Solvable potentials from below for a linear-plus-quadratic potential in two dimensions

(a) A particle in two dimensions has H = −∇² + V with V = r²/4 + r/4 (ħ²/2m = 1). E₀ < E₁ < … are its levels with angular momentum ℓ = 3. Bound the first levels from below, each by its own solvable potential, and enclose the spacing E₁ − E₀.
(b) As in (a), with V = r²/4 + 4r.

Bounds are rounded outwards (lower ones down, upper ones up). Percentages and bounds on E₁ − E₀ come from the rounded numbers as printed.

(a) Writing ψ = r³e^(3iθ)f(r) makes f a radial function in 8 dimensions, with ∇²f = f″ + 7f′/r and weight r⁷.

By the min–max principle, V ≥ V₀ + C everywhere puts each level at least C above the matching level of V₀. The best V₀ can differ for each n.

Level n = 0. The isotonic potential V₀ = r²/4 − 23/(16r²) has levels eₙ = (1/2)(4n + 15/2). Since
  r²(V − V₀ − 27/32) = r³/4 − 27r²/32 + 23/16 = (r − 9/4)²(r/4 + 9/32) + 7/512 ≥ 0
min–max gives E₀ ≥ 15/4 + 27/32 = 147/32.

Level n = 1. With the same comparison to V₀ = r²/4 − 23/(16r²), min–max gives E₁ ≥ 23/4 + 27/32 = 211/32.

Level n = 2. With the same comparison to V₀ = r²/4 − 23/(16r²), min–max gives E₂ ≥ 31/4 + 27/32 = 275/32.

Upper bounds. The eigenvalues of H on any two-dimensional subspace, its Ritz values, lie above E₀ and E₁ in turn. Take φ = r⁴ e^(−3r) and the orthogonal χ = (r − 8/3)φ. Matrix elements are taken as (g, Hh) = ∫(g′h′ + Vgh). Averaging over the normalized φ², ⟨rⁿ⁺¹⟩/⟨rⁿ⟩ = (n + 16)/6, so ⟨1/r²⟩ = 6/35, ⟨1/r⟩ = 2/5, ⟨r⟩ = 8/3, ⟨r²⟩ = 68/9, ⟨r³⟩ = 68/3 and ⟨r⁴⟩ = 646/9. Then
  (φ, Hφ) = ⟨r²/4 + r/4 + 9 − 24/r + 16/r²⟩ = 17/9 + 2/3 + 9 − 48/5 + 96/35 = 296/63
  (φ, Hχ) = ⟨r³/4 − 5r²/12 + 25r/3 − 51 + 84/r − 128/(3r²)⟩ = 17/3 − 85/27 + 200/9 − 51 + 168/5 − 256/35 = 5/189
  (χ, Hχ) = ⟨r⁴/4 − 13r³/12 + 85r²/9 − 686r/9 + 233 − 832/(3r) + 1024/(9r²)⟩ = 323/18 − 221/9 + 5780/81 − 5488/27 + 233 − 1664/15 + 2048/105 = 3469/1134
  ‖χ‖² = ⟨r² − 16r/3 + 64/9⟩ = 68/9 − 128/9 + 64/9 = 4/9
The Ritz values solve (E − 296/63)(E − 3469/504) = 25/15876, so E₀ ≤ 5837/1008 − √((367/336)² + 25/15876) < 4.70 and E₁ ≤ 5837/1008 + √((367/336)² + 25/15876) < 6.89.

So 4.59 ≤ E₀ ≤ 4.70 and 6.59 ≤ E₁ ≤ 6.89, which gives 1.89 ≤ E₁ − E₀ ≤ 2.30. Numerically (not certified) the levels are 4.671, 6.801 and 8.913, so the lower bounds 4.59, 6.59 and 8.59 miss by 3.8%, 9.9% and 15% of the first spacing.

(b) Level n = 0. The Coulomb potential V₀ = −14/r has levels eₙ = −196/(2n + 7)². Since
  r(V − V₀ − 63/4) = r³/4 + 4r² − 63r/4 + 14 = (r − 5/3)²(r/4 + 10/3) + (3/2)(r − 16/9)² ≥ 0
min–max gives E₀ ≥ −4 + 63/4 = 47/4.

Level n = 1. The Coulomb potential V₀ = −21/r has levels eₙ = −441/(2n + 7)². Since
  r(V − V₀ − 97/5) = r³/4 + 4r² − 97r/5 + 21 = (r − 2)²(r/4 + 24/5) + (1/5)(r − 3)² ≥ 0
min–max gives E₁ ≥ −49/9 + 97/5 = 628/45.

Level n = 2. The Coulomb potential V₀ = −28/r has levels eₙ = −784/(2n + 7)². Since
  r(V − V₀ − 181/8) = r³/4 + 4r² − 181r/8 + 28 = (r − 7/3)²(r/4 + 36/7) + r²/42 + r/72 ≥ 0
min–max gives E₂ ≥ −784/121 + 181/8 = 15629/968.

Upper bounds. Take φ = r⁴ e^(−4r) and the orthogonal χ = (r − 2)φ. Averaging over the normalized φ², ⟨rⁿ⁺¹⟩/⟨rⁿ⟩ = (n + 16)/8, so ⟨1/r²⟩ = 32/105, ⟨1/r⟩ = 8/15, ⟨r⟩ = 2, ⟨r²⟩ = 17/4, ⟨r³⟩ = 153/16 and ⟨r⁴⟩ = 2907/128. Then
  (φ, Hφ) = ⟨r²/4 + 4r + 16 − 32/r + 16/r²⟩ = 17/16 + 8 + 16 − 256/15 + 512/105 = 4325/336
  (φ, Hχ) = ⟨r³/4 + 7r²/2 + 8r − 68 + 84/r − 32/r²⟩ = 153/64 + 119/8 + 16 − 68 + 224/5 − 1024/105 = 421/1344
  (χ, Hχ) = ⟨r⁴/4 + 3r³ + r² − 88r + 233 − 208/r + 64/r²⟩ = 2907/512 + 459/16 + 17/4 − 176 + 233 − 1664/15 + 2048/105 = 15005/3584
  ‖χ‖² = ⟨r² − 4r + 4⟩ = 17/4 − 8 + 4 = 1/4
The Ritz values solve (E − 4325/336)(E − 15005/896) = 177241/451584, so E₀ ≤ 79615/5376 − √((10415/5376)² + 177241/451584) < 12.8 and E₁ ≤ 79615/5376 + √((10415/5376)² + 177241/451584) < 16.9.

So 11.7 ≤ E₀ ≤ 12.8 and 13.9 ≤ E₁ ≤ 16.9, which gives 1.1 ≤ E₁ − E₀ ≤ 5.2. Numerically (not certified) the levels are 12.69, 16.70 and 20.47, so the lower bounds 11.7, 13.9 and 16.1 miss by 25%, 70% and 109% of the first spacing.